Thermal magnetization of the spin-½ transverse-field Ising model on the chain with second neighbours at T = 4

The infinite chain with second neighbours has a site at each integer. Sites that differ by 1 share a bond of type 1, and those that differ by 2 share a bond of type 2. Each site has Pauli matrices X, Y, Z, and H is the sum of XᵢXⱼ over bonds of type 1, −(1/2) XᵢXⱼ over bonds of type 2 and −(1/2) Zᵢ over sites. Bound ⟨Z₁⟩, where spin 1 is on the site at 0, in any equilibrium state at temperature T = 4 that has all of H's symmetries.

Bounds are rounded outwards (lower ones down, upper ones up), unless marked "about". Gaps come from the printed numbers.

In equilibrium no local operator a can lower the free energy, which gives the energy–entropy balance ⟨a†[H,a]⟩/T ≥ ⟨a†a⟩ ln(⟨a†a⟩/⟨aa†⟩). The right side is convex, and so at least its tangent (1 + t)⟨a†a⟩ − c⟨aa†⟩ whenever c ≥ eᵗ.

Let spins 2, 3, 4, 5 and 6 be those at positions 1, −1, 2, −2 and 3. Then [H, X₁] = −iY₁ and [H, Z₁] = −2iY₁X₂ − 2iY₁X₃ + iY₁X₄ + iY₁X₅, and so on. Symmetry, with complex conjugation, reduces the averages needed below to m₁ = ⟨Z₁⟩, m₂ = ⟨X₁X₂⟩ and m₃ = ⟨X₂X₃⟩. Each inequality is scaled to whole numbers.

For a lower bound:
a = X₁X₂ has ⟨a†a⟩ = 1, ⟨aa†⟩ = 1 and ⟨a†[H,a]⟩ = 2m₁, and with t = 0, c = 1 gives m₁ ≥ 0.
So m₁ ≥ 0.

For an upper bound:
a = X₂ − iY₂ has ⟨a†a⟩ = 2 + 2m₁, ⟨aa†⟩ = 2 − 2m₁ and ⟨a†[H,a]⟩ = 2 + 2m₁ − 4m₂ + 2m₃, and with t = 1, c = 11/4 gives 4 − 18m₁ − 2m₂ + m₃ ≥ 0.
As no m exceeds 1 in size, m₁ ≤ 7/18, about 0.389.

Imposing this for every a on k connected sites, at 12 equally spaced t up to ±1.1, with stationarity and positive density matrices on k + 1 sites, is a semidefinite program. Gaps are relative to a 14-site cluster's uncertified 0.12.
k | shapes of k sites | unknown averages | m₁ ≥ | m₁ ≤ | gap | time
1 | 1 | 7 | 0.049 | 0.254 | 171% | 0.2 s
2 | 2 | 30 | 0.081 | 0.178 | 81% | 0.2 s
3 | 3 | 166 | 0.096 | 0.143 | 39% | 3 s

At k = 3, the range is [−0.783, 0.689] without the balance inequalities, [0.096, 0.212] with only the negative t, [0.077, 0.144] with only the positive t, and [0.086, 0.149] with four t up to ±0.9. Leaving out stationarity gives [0.089, 0.151]. At other temperatures, with the t spaced to suit, it is [0.029, 0.033] at T = 16, [0.056, 0.068] at T = 8, [0.136, 0.267] at T = 2 and [0.152, 0.421] at T = 1.